Casimir inequalities for the spin-(½, 1, 2, ½) Heisenberg chain of corner-sharing triangular bipyramids

Each cell n ∈ ℤ has spins aₙ, bₙ, cₙ and dₙ of lengths ½, 1, 2 and ½ (ħ = 1), and

H = Σₙ [aₙ·bₙ + aₙ·cₙ + aₙ·dₙ + bₙ·aₙ₊₁ + cₙ·aₙ₊₁ + dₙ·aₙ₊₁ + bₙ·cₙ + bₙ·dₙ + cₙ·dₙ].

Bound the ground-state energy per cell, e, in exact rationals by adding angular momenta.

Bounds and percentage ranges are rounded outwards (lower ends down, upper ends up), but a fraction's decimal after ≈ is rounded to the nearest. The gap and percentages come from the printed bounds.

Averaged over n, let x = ⟨aₙ·bₙ + bₙ·aₙ₊₁⟩/2, y = ⟨aₙ·cₙ + cₙ·aₙ₊₁⟩/2, z = ⟨aₙ·dₙ + dₙ·aₙ₊₁⟩/2, u = ⟨bₙ·cₙ⟩, v = ⟨bₙ·dₙ⟩ and w = ⟨cₙ·dₙ⟩, so that e = 2x + 2y + 2z + u + v + w. A block here is two groups of spins, with one coupling inside each and one between them. The pairs in a group of total length A add up to [A(A + 1) − Σs(s + 1)]/2, and groups of lengths A ≥ B have a scalar product in [−B(A + 1), AB]. A block's lowest level, averaged over its images under the lattice's symmetries, is a linear inequality on the means, and a linear program combines these.

Single bonds give x ≥ −1, y ≥ −3/2, z ≥ −3/4, u ≥ −3, v ≥ −1 and w ≥ −3/2, so e ≥ −2 − 3 − 3/2 − 3 − 1 − 3/2 = −12.

Blocks of three spins:
- With b₁ + c₁ of length 1, 2 or 3, 4 a₁·(b₁ + c₁) + b₁·c₁ is at least −4 − 3 = −7, −6 − 1 = −7 or −8 + 2 = −6, so 4x + 4y + u ≥ −7 (the last optimum had −13).
- With a₁ + b₁ of length ½ or 3/2, c₁·(a₁ + b₁) + 2 a₁·b₁ is at least −3/2 − 2 = −7/2 or −9/2 + 1 = −7/2, so 2x + y + u ≥ −7/2 (was −13/2).
- With a₁ + d₁ of length 0 or 1, b₁·(a₁ + d₁) + 2 a₁·d₁ is at least 0 − 3/2 = −3/2 or −2 + 1/2 = −3/2, so x + 2z + v ≥ −3/2 (was −7/2).
- With d₁ + a₂ of length 0 or 1, c₁·(d₁ + a₂) + 3 d₁·a₂ is at least 0 − 9/4 = −9/4 or −3 + 3/4 = −9/4, so y + 3z + w ≥ −9/4 (was −21/4).
- With b₁ + d₁ of length ½ or 3/2, c₁·(b₁ + d₁) + 2 b₁·d₁ is at least −3/2 − 2 = −7/2 or −9/2 + 1 = −7/2, so u + 2v + w ≥ −7/2 (was −13/2).
- With b₁ + c₁ of length 1, 2 or 3, 4 d₁·(b₁ + c₁) + b₁·c₁ is at least −4 − 3 = −7, −6 − 1 = −7 or −8 + 2 = −6, so u + 4v + 4w ≥ −7 (was −13).
Then e = (29/104)(4x + 4y + u) + (9/26)(2x + y + u) + (5/26)(x + 2z + v) + (7/13)(y + 3z + w) + (9/26)(u + 2v + w) + (3/104)(u + 4v + 4w) ≥ −203/104 − 63/52 − 15/52 − 63/52 − 63/52 − 21/104 = −79/13 ≈ −6.0769. An optimal point is x = −7/13, y = −21/26, z = −11/52, u = −21/13, v = −7/13, w = −21/26.

Blocks of up to four spins:
- With a₁ + d₁ and b₁ + c₁ of lengths (0, 1), (0, 2), (0, 3), (1, 1), (1, 2) or (1, 3), 2 (a₁ + d₁)·(b₁ + c₁) + 4 a₁·d₁ + b₁·c₁ is at least −6, −4, −1, −6, −6 or −5, so 2x + 2y + 4z + u + 2v + 2w ≥ −6 (was −102/13).
- a₂·(c₁ + c₂) ≥ −½×(4 + 1), so y ≥ −5/4.
Then e = (1/2)(2x + 2y + 4z + u + 2v + 2w) + (1/2)(2x + y + u) + (1/2)y ≥ −3 − 7/4 − 5/8 = −43/8 = −5.375. An optimal point is x = 5/16, y = −5/4, z = 1/16, u = −23/8, v = 7/16, w = −19/16.

Blocks of five spins:
- With b₁ + c₁ + d₁ of length ½, 3/2, 5/2 or 7/2, (a₁ + a₂)·(b₁ + c₁ + d₁) + b₁·c₁ + b₁·d₁ + c₁·d₁ is at least −1 − 4 = −5, −5/2 − 5/2 = −5, −7/2 + 0 = −7/2 or −9/2 + 7/2 = −1, so 2x + 2y + 2z + u + v + w ≥ −5 (was −43/8).
Then e = (2x + 2y + 2z + u + v + w) ≥ −5. An optimal point is x = 1/6, y = −2/3, z = −1/12, u = −3, v = 1/2, w = −4/3. Such blocks of six gain nothing in x, y, z, u, v and w alone.

All two-group blocks of up to six among seven consecutive spins (ordered a₁, b₁, c₁, d₁, a₂, …), with 17 unknowns, stay at −5.

From above, take products of blocks in which two groups at full length are coupled to their least total spin. The projection theorem gives the moments, and a bond between blocks has their product. Periods of 1 and 2 cells were searched.
- Single spins, repeated every cell: point a₁, b₁, d₁ up and c₁ down. Then x = 1/2, y = −1, z = 1/4, u = −2, v = 1/2 and w = −1, so e ≤ −3.
- Pairs, repeated every cell: couple c₁ with b₁ to total spin 1, pointing down, so that ⟨b₁·c₁⟩ = −3, ⟨cᶻ₁⟩ = −3/2 and ⟨bᶻ₁⟩ = 1/2; point a₁, d₁ up. Then x = 1/4, y = −3/4, z = 1/4, u = −3, v = 1/4 and w = −3/4, so e ≤ −4.
- Up to four spins, repeated every cell: couple a₁ + b₁ + d₁ (spin 2) with c₁ to a singlet, so that, for example, ⟨b₁·c₁⟩ = −3 and ⟨a₁·c₁⟩ = −3/2. Then x = (1/2 + 0)/2 = 1/4, y = (−3/2 + 0)/2 = −3/4, z = (0 + 1/4)/2 = 1/8, u = −3, v = 1/2 and w = −3/2, so e ≤ −19/4 = −4.75.

Numerically, weighted clusters of 9 spins certify e ≥ −4.985 (0.4 s for the best cluster tried), and a matrix-product state of bond dimension 32 certifies e ≤ −4.886 (3 s). The gap between the rational bounds −5 and −19/4 is 0.250, about 5.1% of |e| ≈ 4.886. By the numerical bounds, the rational lower bound's own error is 6 to 46% of that gap.

The matrix-product state has x = 0.295, y = −0.886, z = 0.148, u = −3.000, v = 0.500 and w = −1.500 (uncertified).

With coupling J on the w bonds, e = 2x + 2y + 2z + u + v + Jw. Other blocks then matter too, and give w ≤ 1, y + z ≥ −3/2, 3x + y + z + 3u + 3v + w ≥ −39/4, 7x + 3y + 3z + 3u + 3v ≥ −49/4, 35x + 15y + 15z + 15u + 15v + 3w ≥ −233/4, 2x + y + z + 2u + 2v + w ≥ −27/4 and 25x + 15y + 15z + 15u + 15v + 9w ≥ −229/4.

J | optimal x, y, z, u, v, w | e ≥
0 to 7/30 | 3/8, −1, −1/2, −71/24, −1/2, 1 | −137/24 + J
7/30 to 2/5 | 7/20, −1, −1/2, −57/20, −1/2, 3/4 | −113/20 + (3/4)J
2/5 to 1 | 1/4, −1, −1/2, −31/12, −1/2, 7/12 | −67/12 + (7/12)J
1 to 4 | −2/5, −1/2, 1/20, −11/5, 2/5, −3/2 | −7/2 − (3/2)J